Three-index conditions on a few orbitals: the pyrrolyl radical (C₄H₄N), (9e, 9o)

The model geometry is planar C2v, with these bond lengths in Å: C1–N, C4–N 1.33; C1–C2, C3–C4 1.44; C2–C3 1.36; C1–H1, C4–H4 1.07; C2–H2, C3–H3 1.07. Angles: N–C1–C2 111°, H1–C1–C2 127°, H2–C2–C1 126°. H is the Coulomb Hamiltonian of 9 electrons in the 9 natural orbitals of a ²A₂ CASSCF/cc-pVDZ solution, with 13 inner orbitals (8 a₁, 5 b₂) kept full. This finite model is defined by its integrals in double precision, and its lower bounds say nothing about the continuum.

Orbitals (C2v labels; main atomic weights):
1 (a₁): σ(C2–H2, C3–H3); C2/C3 2p 42%, H2/H3 1s 42%
2 (b₂): σ(C2–H2, C3–H3); H2/H3 1s 45%, C2/C3 2p 37%
3 (b₁): π(C–N, C–C); C2/C3 2p 52%, C1/C4 2p 33%
4 (b₁): π(C–N, C–C); N 2p 44%, C2/C3 2p 42%
5 (a₂): π(C1–C2, C3–C4); C1/C4 2p 82%, C2/C3 2p 17%
6 (b₁): π*(C–N); C1/C4 2p 53%, N 2p 40%
7 (a₂): π*(C2–C3); C2/C3 2p 83%, C1/C4 2p 16%
8 (a₁): σ*(C2–H2, C3–H3); H2/H3 1s 55%, C2/C3 2p 22%
9 (b₂): σ*(C2–H2, C3–H3); H2/H3 1s 54%, C2/C3 2p 26%

The determinant Φ with occupations |222210000⟩ and unpaired spins up lies at −208.1970 hartree. E is H's lowest doublet eigenvalue, in millihartree (mEh) from there, and −E will be called the correlation energy. On which orbitals must T1 and T2′ be imposed to mend the DQG lower bound?

Energy bounds are rounded outwards (lower ones down, upper ones up). The gaps and percentages that follow come from the printed numbers.

⟨H⟩ is linear in the one- and two-electron density matrices (the moments), so its minimum under conditions that every state obeys is a lower bound, here certified in interval arithmetic. The minimizing moments are called the optimum. With annihilators a, occupations n = a†a and their total N, ⟨B†B⟩ ≥ 0 for any linear combination B of monomials aa (D), a†a† (Q) or a†a (G). For aaa (T1) or a†aa (T2), the three-electron terms cancel in ⟨B†B + BB†⟩ ≥ 0. T2′ is ⟨B†B + CC†⟩ ≥ 0, where C is of type a†aa and B adds single annihilators to it. With S_z = S = 1/2, the sum rules are ⟨X(N↑ − 5)⟩ = ⟨X(N↓ − 4)⟩ = ⟨XS₊⟩ = 0 for X = 1 or a†a.

Full CI (2,200 ²A₂ functions) gives a state Ψ with the leading weights |222210000⟩ 0.888, |222111000⟩ 0.017, |221211000⟩ 0.014, |222012000⟩ 0.013, |221120100⟩ 0.010, |221110200⟩ 0.0084 and occupations 1.982, 1.981, 1.941, 1.902, 1.010, 0.082, 0.066, 0.018, 0.017. Ψ proves E ≤ −98.524 and is numerically exact, so a lower bound's gap to that is its own slack. DQG gives E ≥ −111.55 in 1.7 s, a gap of 13.026 mEh, or 13% of the correlation energy.

Restricted to k orbitals, T1 and T2′ are matrices with one row for each operator, or C(2k,3) + 2k C(2k,2) + 2k rows. The DQG optimum, with (uncertified) occupations 1.980, 1.978, 1.931, 1.863, 1.036, 0.092, 0.079, 0.020, 0.020, violates them by over 10⁻⁵ on 6 of the 36 pairs, 47 of the 84 triples and 118 of the 126 quadruples of orbitals. An eigenvalue is the least value of a condition's mean square over B with coefficients of norm 1. Each line below adds the conditions on one of the most violated sets to DQG, or on all sets of a size at once, as separate matrices.
orbitals | rows | lowest eigenvalue | E ≥ | DQG gap closed
{5,7} | 32 | −0.0049 | −111.48 | 0.5%
{8,9} | 32 | −0.0011 | −111.54 | 0.1%
{4,6,7} | 116 | −0.0063 | −111.47 | 0.6%
{4,5,7} | 116 | −0.0059 | −111.45 | 0.8%
{3,4,6} | 116 | −0.0058 | −110.66 | 6.8%
{3,4,5,7} | 288 | −0.016 | −110.28 | 9.7%
{4,5,6,7} | 288 | −0.014 | −110.24 | 10%
{3,4,5,6} | 288 | −0.012 | −108.96 | 20%
{3,5,6,7} | 288 | −0.012 | −109.80 | 13%
all pairs | 1152 | – | −111.47 | 0.6%

Now grow the best of those quadruples, 3, 4 [π(C–N, C–C)], 5 [π(C1–C2, C3–C4)] and 6 [π*(C–N)], by adding each time the orbital that exposes the lowest eigenvalue. The DQG optimum violates T1 on the set. Take B₁ = a₆↓a₅↓a₄↓ and B₂ = a₆↓a₅↓a₃↓ (braces are anticommutators).
rounded mean of | Ψ | DQG
{B₁†, B₁} = n₄↓n₅↓n₆↓ + (1−n₄↓)(1−n₅↓)(1−n₆↓) = 1 − n₄↓ − n₅↓ − n₆↓ + n₄↓n₅↓ + n₄↓n₆↓ + n₅↓n₆↓ | 0.0108 | 0.0137
{B₂†, B₂} = n₃↓n₅↓n₆↓ + (1−n₃↓)(1−n₅↓)(1−n₆↓) | 0.0106 | 0.0028
{B₁†, B₂} = [n₅↓n₆↓ − (1−n₅↓)(1−n₆↓)]a†₄↓a₃↓ = −(1 − n₅↓ − n₆↓)a†₄↓a₃↓ | 0.0097 | 0.0110
In the last column the cross term's size exceeds the Cauchy–Schwarz limit √(0.0137×0.0028) = 0.0062. For B = B₁ − B₂, ⟨B†B + BB†⟩ = 0.0137 + 0.0028 − 2×0.0110 = −0.0055, against 0.0020 in Ψ.
The DQG optimum violates T2′ on the set. Take B₁ = a†₃↑a₆↓a₅↓, B₂ = a†₅↑a₆↓a₃↓ and B₃ = a†₆↑a₆↓a₅↓.
rounded mean of | Ψ | DQG
{B₁†, B₁} = (1−n₃↑)n₅↓n₆↓ + n₃↑(1−n₅↓)(1−n₆↓) = n₃↑ − n₃↑n₅↓ − n₃↑n₆↓ + n₅↓n₆↓ | 0.9224 | 0.8869
{B₂†, B₂} = n₃↓(1−n₅↑)n₆↓ + (1−n₃↓)n₅↑(1−n₆↓) | 0.0200 | 0.0177
{B₃†, B₃} = n₅↓(1−n₆↑)n₆↓ + (1−n₅↓)n₆↑(1−n₆↓) | 0.0095 | 0.0047
{B₁†, B₂} = −[n₆↓ + (1−n₆↓)]a†₅↑a†₅↓a₃↓a₃↑ = −a†₅↑a†₅↓a₃↓a₃↑ | 0.0011 | 0.0011
{B₁†, B₃} = −[n₅↓n₆↓ − (1−n₅↓)(1−n₆↓)]a†₆↑a₃↑ = (1 − n₅↓ − n₆↓)a†₆↑a₃↑ | 0.0471 | 0.0601
{B₂†, B₃} = [n₆↓ + (1−n₆↓)]a†₃↓a†₆↑a₅↓a₅↑ = a†₃↓a†₆↑a₅↓a₅↑ | −0.0048 | −0.0088
For B = B₁ − 4B₂ − 10B₃, the last column gives ⟨B†B + BB†⟩ = 0.8869 + 16×0.0177 + 100×0.0047 − 8×0.0011 − 20×0.0601 − 80×0.0088 = −0.2747, against 0.8576 in Ψ. With 288 rows on {3,4,5,6} (1.6 s), E ≥ −108.96: 20% of the DQG gap is closed.

Adding orbital 1, 2, 7, 8 or 9 would expose an eigenvalue of −0.0041, −0.0069, −0.017, −0.0055 or −0.0048, so 7 [π*(C2–C3)] is next. The previous optimum violates T1 on the enlarged set. Take B₁ = a₇↑a₄↓a₄↑ and B₂ = a₇↑a₄↑a₃↓.
rounded mean of | Ψ | optimum
{B₁†, B₁} = n₄↑n₄↓n₇↑ + (1−n₄↑)(1−n₄↓)(1−n₇↑) = 1 − n₄↑ − n₄↓ − n₇↑ + n₄↑n₄↓ + n₄↑n₇↑ + n₄↓n₇↑ | 0.0213 | 0.0162
{B₂†, B₂} = n₃↓n₄↑n₇↑ + (1−n₃↓)(1−n₄↑)(1−n₇↑) | 0.0118 | 0.0048
{B₁†, B₂} = −[n₄↑n₇↑ − (1−n₄↑)(1−n₇↑)]a†₄↓a₃↓ = (1 − n₄↑ − n₇↑)a†₄↓a₃↓ | 0.0122 | 0.0113
In the last column the cross term's size exceeds the Cauchy–Schwarz limit √(0.0162×0.0048) = 0.0088. For B = B₁ − 2B₂, ⟨B†B + BB†⟩ = 0.0162 + 4×0.0048 − 4×0.0113 = −0.0098, against 0.0197 in Ψ.
The previous optimum violates T2′ on the enlarged set. Take B₁ = a†₄↑a₇↓a₃↓ and B₂ = a†₇↑a₇↓a₅↓.
rounded mean of | Ψ | optimum
{B₁†, B₁} = n₃↓(1−n₄↑)n₇↓ + (1−n₃↓)n₄↑(1−n₇↓) = n₄↑ − n₃↓n₄↑ + n₃↓n₇↓ − n₄↑n₇↓ | 0.021 | 0.021
{B₂†, B₂} = n₅↓(1−n₇↑)n₇↓ + (1−n₅↓)n₇↑(1−n₇↓) | 0.008 | 0.000
{B₁†, B₂} = [n₇↓ + (1−n₇↓)]a†₃↓a†₇↑a₅↓a₄↑ = a†₃↓a†₇↑a₅↓a₄↑ | −0.007 | −0.012
In the last column B₂ has a mean square of about zero, which by Cauchy–Schwarz leaves no room for such a cross term. For B = B₁ + 2B₂, ⟨B†B + BB†⟩ = 0.021 + 4×0.000 − 4×0.012 = −0.027, against 0.025 in Ψ. With 580 rows on {3,4,5,6,7} (2.0 s), E ≥ −105.34: 48% of the DQG gap is closed.

Adding orbital 1, 2, 8 or 9 would expose an eigenvalue of −0.0062, −0.010, −0.0079 or −0.0054, so 2 [σ(C2–H2, C3–H3)] is next. The previous optimum violates T1 on the enlarged set. Take B₁ = a₆↓a₅↓a₂↑ and B₂ = a₇↓a₆↓a₂↑.
rounded mean of | Ψ | optimum
{B₁†, B₁} = n₂↑n₅↓n₆↓ + (1−n₂↑)(1−n₅↓)(1−n₆↓) = 1 − n₂↑ − n₅↓ − n₆↓ + n₂↑n₅↓ + n₂↑n₆↓ + n₅↓n₆↓ | 0.0091 | 0.0028
{B₂†, B₂} = n₂↑n₆↓n₇↓ + (1−n₂↑)(1−n₆↓)(1−n₇↓) | 0.0087 | 0.0003
{B₁†, B₂} = −[n₂↑n₆↓ − (1−n₂↑)(1−n₆↓)]a†₅↓a₇↓ = (1 − n₂↑ − n₆↓)a†₅↓a₇↓ | −0.0001 | −0.0024
In the last column the cross term's size exceeds the Cauchy–Schwarz limit √(0.0028×0.0003) = 0.0009. For B = B₁ + B₂, ⟨B†B + BB†⟩ = 0.0028 + 0.0003 − 2×0.0024 = −0.0017, against 0.0176 in Ψ.
The previous optimum violates T2′ on the enlarged set. Take B₁ = n₂↑a₄↓, B₂ = n₂↓a₄↓ and B₃ = a†₂↑a₄↑a₂↓.
rounded mean of | Ψ | optimum
{B₁†, B₁} = n₂↑n₄↓ + n₂↑(1−n₄↓) = n₂↑ | 0.9908 | 0.9894
{B₂†, B₂} = n₂↓n₄↓ + n₂↓(1−n₄↓) | 0.9907 | 0.9892
{B₃†, B₃} = (1−n₂↑)n₂↓n₄↑ + n₂↑(1−n₂↓)(1−n₄↑) | 0.0054 | 0.0016
{B₁†, B₂} = n₂↑n₂↓n₄↓ + n₂↑n₂↓(1−n₄↓) = n₂↑n₂↓ | 0.9858 | 0.9862
{B₁†, B₃} = −a†₂↑a†₄↓a₂↑a†₂↑a₄↑a₂↓ = −a†₂↑a†₄↓a₄↑a₂↓ | 0.0005 | 0.0023
{B₂†, B₃} = −a†₂↑a₄↑a₂↓a†₂↓a†₄↓a₂↓ = a†₂↑a†₄↓a₄↑a₂↓ | −0.0005 | −0.0023
For B = B₁ − B₂ − 2B₃, the last column gives ⟨B†B + BB†⟩ = 0.9894 + 0.9892 + 4×0.0016 − 2×0.9862 − 4×0.0023 − 4×0.0023 = −0.0058, against 0.0275 in Ψ. With 1,024 rows on {2,3,4,5,6,7} (2.5 s), E ≥ −105.10: 50% of the DQG gap is closed.

Adding orbital 1, 8 or 9 would expose an eigenvalue of −0.011, −0.0064 or −0.0049, so 1 [σ(C2–H2, C3–H3)] is next. With 1,652 rows on {1,2,3,4,5,6,7} (4.4 s), E ≥ −104.11: 57% of the DQG gap is closed.

Adding orbital 8 or 9 would expose an eigenvalue of −0.0054 or −0.0055, so 9 [σ*(C2–H2, C3–H3)] is next. With 2,496 rows on {1,2,3,4,5,6,7,9} (9.4 s), E ≥ −102.82: 67% of the DQG gap is closed.

Orbital 8 [σ*(C2–H2, C3–H3)] comes last. With 3,588 rows on {1,2,3,4,5,6,7,8,9} (23 s), E ≥ −98.742: 98% of the DQG gap is closed, and 0.218 mEh (0.22% of the correlation energy) is left.

So 6 of the 9 orbitals, with 29% of the rows, bring 50% of what all 9 gain.